The valence population of Br in MgBr⁻ from energy bounds alone

MgBr⁻ has a bond of 2.65 Å, with z pointing from Mg to Br. Ĥ is the Coulomb Hamiltonian of 10 electrons (38 more are frozen) in 8 orbitals: 10σ² 11σ² 5π⁴ 12σ² of Hartree–Fock (RHF) in aug-cc-pVDZ, and the 3 virtual combinations closest to the ANO-RCC-MB space. Its rounded integrals define a finite-basis problem, not the continuum one. Energies are in mEh, with totals counted from E(RHF) = −2772.100 Eh. The Fock levels are 10σ −776 (93% on Br), 11σ −255 (87% on Br), 5π −219 (97% on Br), 12σ −58 (94% on Mg), 6π 235 (97% on Mg) and 13σ 330 (86% on Mg). Percentages are uncertified weights of orbitals on atoms and, below, of vectors in excitations i → a of the RHF determinant (only the largest are listed).

ψ is the lowest of 328 ¹A₁ states (in C₂v), and A is the valence population of Br, the number of electrons in its atomic orbitals. Operators are projected on these states. Atomic orbitals are the valence ANO-RCC-MB functions, projected on the active orbitals and Löwdin-orthogonalized. Enclose ⟨A⟩ in ψ from the concavity of the lowest energy of Ĥ + λA, using a sharp floor under the second level and these trial states, found anew at each λ in fixed orbitals: configuration interaction truncated by excitation rank. Bounds are rounded outwards. Widths are taken from the printed bounds; other table entries, intermediate steps and diagnostics use unrounded values.

As exceptions, the worked example's bounds on ⟨A⟩, its δ, each λ* and ratios quoted in the text come from the printed numbers. The Ritz bound U is rounded up, and Temple's L down.

Shell by shell, RHF gives 2×0.9199 (10σ) + 2×0.8763 (11σ) + 4×0.9748 (5π) + 2×0.0600 (12σ) ≈ 7.612. A's spectrum lies between A₋ = 2 and A₊ = 8. With ψ as a trial state, the lowest ¹A₁ level of Ĥ + λ(A − 7.61) obeys E₀(λ) ≤ E₀(0) + λ(⟨A⟩ − 7.61). So ⟨A⟩ is enclosed by a Ritz bound U ≥ E₀(0) and Temple's L = E − σ²/(β − E) ≤ E₀(±λ), where E and σ are a trial state's mean energy and spread. β is the second level (at λ = 0, 79% 12σ → 13σ) rounded down, and is proved by an untimed Cholesky factorization after lifting the lowest state. λ is in mEh.

CISDT (127 functions) has U = −23.22. At λ = 50, L = −26.095 − 18.302²/(190 + 26.095) ≈ −27.65, so ⟨A⟩ ≥ 7.61 + (−27.65 + 23.22)/50 ≈ 7.52. At λ = −50, L = −24.122 − 14.170²/(217 + 24.122) ≈ −24.96, so ⟨A⟩ ≤ 7.61 + (−23.22 + 24.96)/50 ≈ 7.65.
λ | E | σ | β | L | ⟨A⟩
−200 | −42.32 | 6.81 | 196 | −42.52 | ≤ 7.71
−100 | −27.99 | 11.6 | 213 | −28.55 | ≤ 7.67
−50 | −24.12 | 14.2 | 217 | −24.96 | ≤ 7.65
−20 | −23.18 | 15.6 | 217 | −24.20 | ≤ 7.66
−10 | −23.13 | 16.1 | 216 | −24.22 | ≤ 7.71
0 | −23.23 | 16.5 | 215 | −24.37 | –
10 | −23.47 | 16.9 | 213 | −24.68 | ≥ 7.46
20 | −23.87 | 17.3 | 210 | −25.16 | ≥ 7.51
50 | −26.10 | 18.3 | 190 | −27.65 | ≥ 7.52
100 | −33.68 | 19.5 | 150 | −35.75 | ≥ 7.48
200 | −67.32 | 19.8 | 64 | −70.31 | ≥ 7.37

Summed over excited states, the uncertified curvature −E₀″(0) is χ = 2×0.255²/270 (66% 5π → 6π) + 2×0.342²/359 (72% 11σ → 13σ) + 2×0.116²/838 (31% 11σ² → 13σ²) + 2×0.265²/871 (58% 10σ → 13σ) + … ≈ 0.00150. If the uncertainty δ = U − L(0) = 1.15 and χ stayed constant, ±λ would give a width of 2δ/λ + χλ, which is least, 0.12, at λ* = √(2.30/0.00150) ≈ 39. Of the actual 0.13, rounding aside, about 61% comes from curvature, 32% from the errors of L and the rest from the error of U. Upper bounds E cannot replace L: doing so at λ = ±1 would claim [7.59243, 7.59393], and miss the true 7.59187.

For each trial space, trying round λ in a range set by λ*, the excitation gap and A's spread, and with the width in units of 0.0199, the distance from RHF's 7.6118 to the uncertified true 7.5919:
trial | dimension | ms each | δ | λ* | best λ tried | lower | upper | width
RHF | 1 | <0.1 | 48 | 250 | 100, −200 | 6.6 | A₊ | 70
CISD | 44 | 0.4 | 2.1 | 53 | ±50 | 7.49 | 7.68 | 9.5
CISDT | 127 | 0.9 | 1.1 | 39 | ±50 | 7.52 | 7.65 | 6.5
CISDTQ | 251 | 3 | 0.023 | 5.5 | ±5 | 7.583 | 7.601 | 0.90
CISDTQ5 | 309 | 5 | 0.00010 | 0.37 | ±0.5 | 7.5912 | 7.5925 | 0.065

From CISDT to CISDTQ5, δ shrinks 11000-fold and the width 100-fold. The RHF value, 7.61181, is first excluded by CISDTQ, and CISDTQ5 proves that correlation in this space lowers ⟨A⟩ by 0.0193 to 0.0207. The net charge on Br, 7 − ⟨A⟩, lies in [−0.5925, −0.5912]. Of the uncertified shift, −0.0199, changes of occupation (chiefly 11σ −0.008, 5π −0.005, 12σ −0.112, 6π +0.111 and 13σ +0.014) supply −0.0142. The other −0.0057 is off-diagonal, A_pq times the density matrix, with its largest terms from 5π–6π (4×0.157×(−0.0187) ≈ −0.012), 11σ–12σ (2×0.221×0.0214 ≈ 0.0095) and 11σ–13σ (2×0.229×(−0.0180) ≈ −0.0082).

Varying Mg–Br, with new orbitals but λ kept near its best value above, CISDTQ5 gives:
Mg–Br | RHF value | β − U | δ | λ | lower | upper
2.30 Å | 7.498 | 253 | 0.00050 | ±1 | 7.4755 | 7.4782
2.65 Å | 7.612 | 238 | 0.00010 | ±0.5 | 7.5912 | 7.5925
3.10 Å | 7.745 | 220 | 9.8×10⁻⁶ | ±0.2 | 7.73027 | 7.73064
3.60 Å | 7.856 | 210 | 6.8×10⁻⁶ | ±0.2 | 7.85107 | 7.85134
4.20 Å | 7.936 | 206 | 5.5×10⁻⁷ | ±0.2 | 7.93574 | 7.93585

So ⟨A⟩ rises at each step from 2.30 Å to 4.20 Å.